A four-state model of the local spin of F in BeF, bounded by hand

BeF has a bond of 1.37 Å, with z pointing from Be to F. Take the Coulomb Hamiltonian Ĥ of 9 electrons (4 more are frozen) in 8 orbitals: 3σ² 4σ² 1π⁴ 5σ¹ of Hartree–Fock (ROHF) in cc-pVTZ, and the 3 virtual combinations closest to the ANO-RCC-MB space. A is the local spin of F, S² of the electrons in its valence atomic orbitals. Atomic orbitals are the valence ANO-RCC-MB functions, projected on the active orbitals and Löwdin-orthogonalized.

Keep only the ROHF determinant Φ and the normalized parts 1π² → 2π² of ĤΦ, 1π → 2π of AΦ and 4σ 1π → 2π 6σ of ĤΦ. In that order, rounding defines a finite model. With rows separated by semicolons, the energy above Φ's, in 0.01 Eh, is
H = [0, 10, 0, 7; 10, 159, 30, 8; 0, 30, 61, 11; 7, 8, 11, 163],
and A = 0.3505 + 0.01B, with
B = [0, −8, 30, −2; −8, 51, 5, 1; 30, 5, 53, 8; −2, 1, 8, 64].
Enclose ⟨B⟩ in the lowest eigenvector ψ of H, whose eigenvalue is E₀. Bounds are rounded outwards.

The bounds on s² and 2sΔ, and the second proof's energy U, are rounded up before they are used. Widths and the percentage come from the printed numbers.

Without its first row and column, H has Gershgorin discs that start at 159 − 30 − 8 = 121, 61 − 30 − 11 = 20 and 163 − 8 − 11 = 144. By interlacing, its second eigenvalue is at least β = 20. The discs of B give −40 ≤ B ≤ 96. A trial vector with mean energy U and variance σ² is within an angle of ψ whose sine s obeys s² ≤ σ²/(σ² + (β − U)²). If B has mean b and variance Δ² in it, splitting ψ along and across it gives b − 2sΔ − s²(b + 40) ≤ ⟨B⟩ ≤ b + 2sΔ + s²(96 − b).

Φ itself has U = b = 0, σ² = 10² + 7² = 149 and Δ² = 8² + 30² + 2² = 968. So s² ≤ 149/(149 + 20²) ≈ 0.272, 2sΔ ≤ 32.5, and ⟨B⟩ lies in [−44, 59].

First-order perturbation theory gives (1, −10/159, 0/61, −7/163), and 20 times that rounds to v = (20, −1, 0, −1). Then v·v = 402, Hv = (−17, 33, −41, −31) and Bv = (10, −212, 587, −105), so U = −342/402 ≈ −0.85075, σ² = 4020/402 − U² ≈ 9.2762, b = 517/402 ≈ 1.286 and Δ² = 400638/402 − b² ≈ 995.0. So s² ≤ 9.2762/(9.2762 + 20.851²) ≈ 0.0209, 2sΔ ≤ 9.13, and ⟨B⟩ lies in [−9, 13].

Correcting each entry but the first by its residual over H_ii − U gives (20, −1 − 32.1/159.9, 41/61.9, −1 + 31.9/163.9), and 5 times that rounds to v = (100, −6, 3, −4). Then v·v = 10061, Hv = (−88, 104, −41, 33) and Bv = (146, −1095, 3097, −438), so U = −9679/10061 ≈ −0.96203, σ² = 21330/10061 − U² ≈ 1.1946, b = 32213/10061 ≈ 3.202 and Δ² = 11003594/10061 − b² ≈ 1083. So s² ≤ 1.1946/(1.1946 + 20.962²) ≈ 0.00272, 2sΔ ≤ 3.44, and ⟨B⟩ lies in [−0.4, 6.9].

A second proof needs no gap. If H + λB − L is positive, its mean in ψ gives λ⟨B⟩ ≥ L − E₀ ≥ L − U, with U = −0.962 from the last v. Each L is just under the lowest eigenvalue of H + λB, found numerically, at the best of 12 round λ of each sign. For λ = 0.02 and L = −0.903 that matrix is [0.903, 9.84, 0.6, 6.96; 9.84, 160.923, 30.1, 8.02; 0.6, 30.1, 62.963, 11.16; 6.96, 8.02, 11.16, 165.183]. Eliminating from the last row up, exactly but shown rounded, leaves [0.6097, 9.5021, 0.1298; 9.5021, 160.5336, 29.5582; 0.1298, 29.5582, 62.209], then [0.6095, 9.4404; 9.4404, 146.4893], and finally 0.6095 − 9.4404²/146.4893 ≈ 0.001. All pivots are positive, so ⟨B⟩ ≥ (−0.903 + 0.962)/0.02 = 2.95.

For λ = −0.02 and L = −1.064 that matrix is [1.064, 10.16, −0.6, 7.04; 10.16, 159.044, 29.9, 7.98; −0.6, 29.9, 61.004, 10.84; 7.04, 7.98, 10.84, 162.784]. Eliminating from the last row up, exactly but shown rounded, leaves [0.7595, 9.8149, −1.0688; 9.8149, 158.6528, 29.3686; −1.0688, 29.3686, 60.2822], then [0.7406, 10.3356; 10.3356, 144.3448], and finally 0.7406 − 10.3356²/144.3448 ≈ 0.0005. All pivots are positive, so ⟨B⟩ ≤ (−1.064 + 0.962)/(−0.02) = 5.1.

The second proof's interval is 3.4 times narrower than the first proof's best. Together they put ⟨B⟩ in [2.95, 5.1], and this model's ⟨A⟩ in [0.38, 0.4015]. Diagonalization (uncertified) gives E₀ = −0.974, a second eigenvalue of 52.1 against β = 20, and ⟨B⟩ = 4.033, of whose size the width is 53%. With all ²A₁ states of these orbitals, ⟨A⟩ would be 0.421; the bounds cover neither the truncation nor the rounding.